Stark shift of 2-propanimine at 200 kV/cm

Treat 2-propanimine (SMILES CC(C)=N) as a rigid rotor with principal axes a, b and c, ignoring nuclear spin. Its calculated dipole (B3LYP/def2-SVPD) is 1.36 D along the a axis and 2.08 D along the b axis. With no angular momentum about the field, a state is a function of the field's direction n = (x, y, z) in the frame (a, b, c). In GHz, with its rounded rotational constants, a coupling of 0.5034 per D·kV/cm and L = −i n×∇ on the unit sphere,

H = 9.67 L_x² + 8.44 L_y² + 4.78 L_z² − 137x − 209y.

Bound its lowest eigenvalue E, and how well 200 kV/cm orients the dipole. All claims are about this model, not about experiment.

Bounds, including derived ones and any figure marked "at least", are rounded outwards (lower ones down, upper ones up), and the field term's minimum is rounded down. Gaps and percentages come from the printed bounds.

The field term alone gives E ≥ −249.900. To use the kinetic energy, take Barta's bound E ≥ min Hψ/ψ with ψ = exp(k·n). The linear part of this local energy is (13.22k_x − 137)x + (14.45k_y − 209)y, when k_z = 0, and the rest is −9.67(n×k)_x² − 8.44(n×k)_y² − 4.78(n×k)_z². Cancelling the linear part, with k ≈ (10.4, 14.5, 0), proves E ≥ −2930, worse than before. The better choice k = (2, 2.9, 0) has

Hψ/ψ ≈ −110.56x − 167.095y − 40.2x² + 55.448xy − 19.12y² − 115.085z².

Add 115.09(x² + y² + z² − 1), which is zero, and complete the squares:

74.89(x + 0.3702y − 0.7381)² + 85.71(y − 0.736)² + 0.0053z² − 202.326.

Done in exact fractions, this gives E ≥ −202.33.

From above, k = (2.3, 3.5, 0) has |⟨n⟩| = coth 2|k| − 1/(2|k|) = 0.8806136, with |k| = 4.188078, and energy (0.8806136/4.188078)(6.61·2.3² + 7.225·3.5² − 137·2.3 − 209·3.5). Hence E ≤ −194.10.

For a convergent ladder, keep the spherical harmonics up to J, and within the rest replace the field term by its minimum, about −249.900. That lowers H and leaves only shell J + 1 coupled; higher shells lie above 4.78(J + 2)(J + 3) − 249.900. At J = 0 the coupled levels solve E = −137²/[3(−236.7 − E)] − 209²/[3(−235.4 − E)], the rest of shell 1 lies at −231.8, and the bound is the least of all these.

J | lower | Ritz (upper) | gap/|E| | time
0 | −305 | 0 | 157% | 4 ms
1 | −283 | −137 | 75% | 6 ms
2 | −251 | −178 | 38% | 6 ms
3 | −217 | −190 | 14% | 6 ms
4 | −196.8 | −193.9 | 1.5% | 8 ms
5 | −194.75 | −194.55 | 0.10% | 7 ms
6 | −194.636 | −194.622 | 0.0072% | 10 ms
7 | −194.62914 | −194.62853 | 0.00031% | 10 ms
8 | −194.62889 | −194.62886 | 1.5×10⁻⁵% | 20 ms
9 | −194.62888 | −194.62887 | 5.1×10⁻⁶% | 20 ms

So the exponentials miss E by 4.0% from below and 0.27% from above, and the ladder passes them at J = 4 and J = 5. Second-order perturbation theory, −(137²/13.22 + 209²/14.45)/3 = −1481, is too low by at least 1200. Harmonic libration about the field, with quanta 48.88 and 68.18, gives half their sum less 249.900, or −191.4, too high by at least 3.2. Taken alone, the dipole along a gives [−98.012, −98.011] and the dipole along b gives [−158.18, −158.17]; their sum is too low by at least 61.

E is concave in the field, and its slope against the relative field is −√(137² + 209²)⟨cos⟩, for the angle between dipole and field. At 198 and 202 kV/cm it is at least −192.4239 and −196.8354, against at most −194.6288 midway. So (−192.4239 + 194.6288)/0.01 ≤ √(137² + 209²)⟨cos⟩ ≤ (−194.6288 + 196.8354)/0.01, and for 2-propanimine ⟨cos⟩ lies in [0.88231, 0.88300]. The last Ritz state has ⟨n⟩ = (0.49, 0.734, 0), uncertified, for a dipole along (0.548, 0.836, 0). The next eigenvalue of this H, 13.22 above E without a field, lies in [−142.8439, −142.8438] by the last row's matrices, which is 51.7849 to 51.7851 above it.

Gaps and ratios use the printed bounds unless stated. Intermediate decimals and uncertified values are each rounded from full precision. The comparisons with E use the table's best bounds, which are tighter than the worked exponentials'.